A sum of squares for a p-wave superconductor on an infinite chain of period four

The c are fermion operators, and n = c†c. The number of particles is free. H is the sum of h over all shifts of the site numbers by multiples of 4. Enclose the ground-state energy per cell, e₀, for
  h = 2n₁ + n₂ + n₃ + (c₂c₁ + c₃c₂ + 2c₄c₃ + c₅c₄ − 3c†₁c₂ − 3c†₂c₃ − c†₃c₄ − 2c†₄c₅ + h.c.)

Bounds are rounded outwards (lower ones down, upper ones up). Percentages come from the rounded numbers as printed.

The aim is to write the energy as a constant plus squares A†A, whose means cannot be negative. H is unchanged by complex conjugation and shifts. Average the ground state over the group that these generate, and write ≃ between operators that then have equal means. Then h ≃ 2n₁ + n₂ + n₃ + 2c₂c₁ + 2c₃c₂ + 4c₄c₃ + 2c₅c₄ − 6c†₁c₂ − 6c†₂c₃ − 2c†₃c₄ − 4c†₄c₅. Take
  A₁ = c₁ − 3c₃ + 8c₄ − 7c₅ + c†₁ − 3c†₃ + c†₅
    A₁†A₁ = 11 + 64n₄ + 48n₅ − (8c₄c₁ − 8c₅c₁ − 24c₄c₃ + 24c₅c₃ − 8c₅c₄ − 8c†₁c₄ + 8c†₁c₅ + 24c†₃c₄ − 24c†₃c₅ + 56c†₄c₅ + h.c.) ≃ 11 + 48n₁ + 64n₄ − 16c₄c₁ + 16c₅c₁ + 48c₄c₃ − 48c₅c₃ + 16c₅c₄ + 16c†₁c₄ − 16c†₁c₅ − 48c†₃c₄ + 48c†₃c₅ − 112c†₄c₅
  A₂ = 4c₁ − 4c₃ − 3c₄ + 8c†₁ + 12c†₂ + 8c†₃
    A₂†A₂ = 272 − 48n₁ − 144n₂ − 48n₃ + 9n₄ + (48c₂c₁ + 64c₃c₁ + 24c₄c₁ + 48c₃c₂ + 36c₄c₂ + 24c₄c₃ − 96c†₁c₂ − 80c†₁c₃ − 12c†₁c₄ − 96c†₂c₃ + 12c†₃c₄ + h.c.) ≃ 272 − 48n₁ − 144n₂ − 48n₃ + 9n₄ + 96c₂c₁ + 128c₃c₁ + 48c₄c₁ + 96c₃c₂ + 72c₄c₂ + 48c₄c₃ − 192c†₁c₂ − 160c†₁c₃ − 24c†₁c₄ − 192c†₂c₃ + 24c†₃c₄
  A₃ = 2c₁ − 4c₃ + 4c₅ − 3c†₃ − 8c†₄ − 3c†₅
    A₃†A₃ = 82 + 4n₁ + 7n₃ − 64n₄ + 7n₅ − (6c₃c₁ + 16c₄c₁ + 6c₅c₁ − 32c₄c₃ − 24c₅c₃ − 32c₅c₄ + 8c†₁c₃ − 8c†₁c₅ + 24c†₃c₄ + 25c†₃c₅ + 24c†₄c₅ + h.c.) ≃ 82 + 11n₁ + 7n₃ − 64n₄ − 12c₃c₁ − 32c₄c₁ − 12c₅c₁ + 64c₄c₃ + 48c₅c₃ + 64c₅c₄ − 16c†₁c₃ + 16c†₁c₅ − 48c†₃c₄ − 50c†₃c₅ − 48c†₄c₅
  A₄ = 4c₁ − 6c₂ + 4c₃ + c†₁ − c†₃ + c†₄
    A₄†A₄ = 3 + 15n₁ + 36n₂ + 15n₃ − n₄ + (6c₂c₁ − 8c₃c₁ + 4c₄c₁ + 6c₃c₂ − 6c₄c₂ + 4c₄c₃ − 24c†₁c₂ + 17c†₁c₃ − c†₁c₄ − 24c†₂c₃ + c†₃c₄ + h.c.) ≃ 3 + 15n₁ + 36n₂ + 15n₃ − n₄ + 12c₂c₁ − 16c₃c₁ + 8c₄c₁ + 12c₃c₂ − 12c₄c₂ + 8c₄c₃ − 48c†₁c₂ + 34c†₁c₃ − 2c†₁c₄ − 48c†₂c₃ + 2c†₃c₄
Let W = 2A₁†A₁ + A₂†A₂ + 2A₃†A₃ + 6A₄†A₄, and compare it with the energy term by term:
operator | coefficient in W | in 80h
c†₁c₂ | −192 + 6·(−48) = −480 | −480
c†₂c₃ | −192 + 6·(−48) = −480 | −480
c†₃c₄ | 2·(−48) + 24 + 2·(−48) + 6·2 = −156 | −160
c†₄c₅ | 2·(−112) + 2·(−48) = −320 | −320
c₂c₁ | 96 + 6·12 = 168 | 160
c₃c₂ | 96 + 6·12 = 168 | 160
c₄c₃ | 2·48 + 48 + 2·64 + 6·8 = 320 | 320
c₅c₄ | 2·16 + 2·64 = 160 | 160
n₁ | 2·48 − 48 + 2·11 + 6·15 = 160 | 160
n₂ | −144 + 6·36 = 72 | 80
n₃ | −48 + 2·7 + 6·15 = 56 | 80
c†₁c₄ | 2·16 − 24 + 6·(−2) = −4 | 0
c†₁c₅ | 2·(−16) + 2·16 = 0 | 0
c₅c₁ | 2·16 + 2·(−12) = 8 | 0
c†₃c₅ | 2·48 + 2·(−50) = −4 | 0
c₅c₃ | 2·(−48) + 2·48 = 0 | 0
n₄ | 2·64 + 9 + 2·(−64) + 6·(−1) = 3 | 0
c₄c₁ | 2·(−16) + 48 + 2·(−32) + 6·8 = 0 | 0
c†₁c₃ | −160 + 2·(−16) + 6·34 = 12 | 0
c₃c₁ | 128 + 2·(−12) + 6·(−16) = 8 | 0
c₄c₂ | 72 + 6·(−12) = 0 | 0
1 | 2·11 + 272 + 2·82 + 6·3 = 476 | 0
So 80h ≃ W − 476 + 8n₂ + 24n₃ − 3n₄ − 8c₂c₁ − 8c₃c₁ − 8c₅c₁ − 8c₃c₂ − 12c†₁c₃ + 4c†₁c₄ − 4c†₃c₄ + 4c†₃c₅. As ⟨W⟩ ≥ 0 and products of n's have means in [0, 1] and the other terms in [−½, ½], e₀ ≥ (−476 − 3 − 4 − 4 − 4 − 4 − 6 − 2 − 2 − 2)/80 = −6.3375.

For an upper bound, take the state (unnormalized; a ket lists its sites' occupations, and its own creation operators stand in the order of those sites), repeated every four sites:
  4|1000⟩ + 6|0100⟩ + 4|0010⟩ + 2|0001⟩ − |1110⟩ − 2|1101⟩ − 4|1011⟩ − 4|0111⟩ on sites 1, 2, 3 and 4, with ⟨c†₁c₂⟩ = 40/109, ⟨c†₂c₃⟩ = 32/109, ⟨c†₃c₄⟩ = 10/109, ⟨c₂c₁⟩ = −8/109, ⟨c₃c₂⟩ = −12/109, ⟨c₄c₃⟩ = −40/109, ⟨n₁⟩ = 37/109, ⟨n₂⟩ = 57/109, ⟨n₃⟩ = 49/109
The blocks are created one after another. Between two of them, hopping and pairing have mean 0, and densities are independent. This gives −6·(40/109) − 6·(32/109) − 2·(10/109) = −452/109 from the hopping, 2·(−8/109) + 2·(−12/109) + 4·(−40/109) = −200/109 from the pairing and 2·(37/109) + 57/109 + 49/109 = 180/109 from the site terms. So ⟨h⟩ = −472/109 ≤ −4.3302.

Hence −6.3375 ≤ e₀ ≤ −4.3302, a gap of 34% of the energy that the trial state gains by hopping and pairing (5.982). A ring of 12 sites gives −5.542 (uncertified).